Rearrangement and entropy for a lopsided well

(a) A particle on the line has H = −d²/dx² + v (ħ²/2m = 1), with v = |x|/2 for x < 0 and v = 2x for x > 0. Enclose its lowest energy E₀.
(b) As in (a), with v = 6x in place of 2x.

Bounds are rounded outwards (lower ones down, upper ones up), and the constant 1.018 is rounded down. Gaps and percentages come from the rounded numbers as printed.

(a) The set v < s has the length 2s + s/2 = 5s/2, as it has for V = 4|x|/5. Symmetric decreasing rearrangement of ψ raises neither the kinetic nor the potential energy when v is replaced by V, so V's ground level is below E₀. By the first zero of Ai′, V's ground level exceeds 1.018·(4/5)^(2/3) > 0.877.

The logarithmic Sobolev inequality and Gibbs's principle give βE₀ ≥ 1 + ln(√(πβ)/Z), where Z = ∫e^(−βv). Here Z = (5/2)/β. At β = 5/3, the entropy bound is E₀ ≥ [1 + (3/2)ln(5/3) + ln((2/5)√π)]/(5/3) > 0.853.

Join exp(−x²/(2α²)) on the left to exp(−x²/(2δ²)) on the right. The joined Gaussian has the energy 1/(2αδ) + (α²/2 + 2δ²)/(√π·(α + δ)), and α = 2 and δ = 2/3 give E₀ ≤ 3/8 + 13/(12√π) < 0.987.

So 0.877 ≤ E₀ ≤ 0.987, a gap of 12% of the zero-point energy. Numerically (uncertified) E₀ ≈ 0.9202. On the same scale the lower bounds 0.877 and 0.853 miss it by 4.7% and 7.3%, and the upper by 7.3%.

(b) The set v < s has the length 2s + s/6 = 13s/6, as it has for V = 12|x|/13. By the first zero of Ai′, V's ground level exceeds 1.018·(12/13)^(2/3) > 0.96.

Here Z = (13/6)/β. At β = 3/2, the entropy bound is E₀ ≥ [1 + (3/2)ln(3/2) + ln((6/13)√π)]/(3/2) > 0.93.

The joined Gaussian has the energy 1/(2αδ) + (α²/2 + 6δ²)/(√π·(α + δ)), and α = 5/2 and δ = 1/2 give E₀ ≤ 2/5 + 37/(24√π) < 1.27.

So 0.96 ≤ E₀ ≤ 1.27, a gap of 28% of the zero-point energy. Numerically (uncertified) E₀ ≈ 1.089. On the same scale the lower bounds 0.96 and 0.93 miss it by 12% and 15%, and the upper by 17%.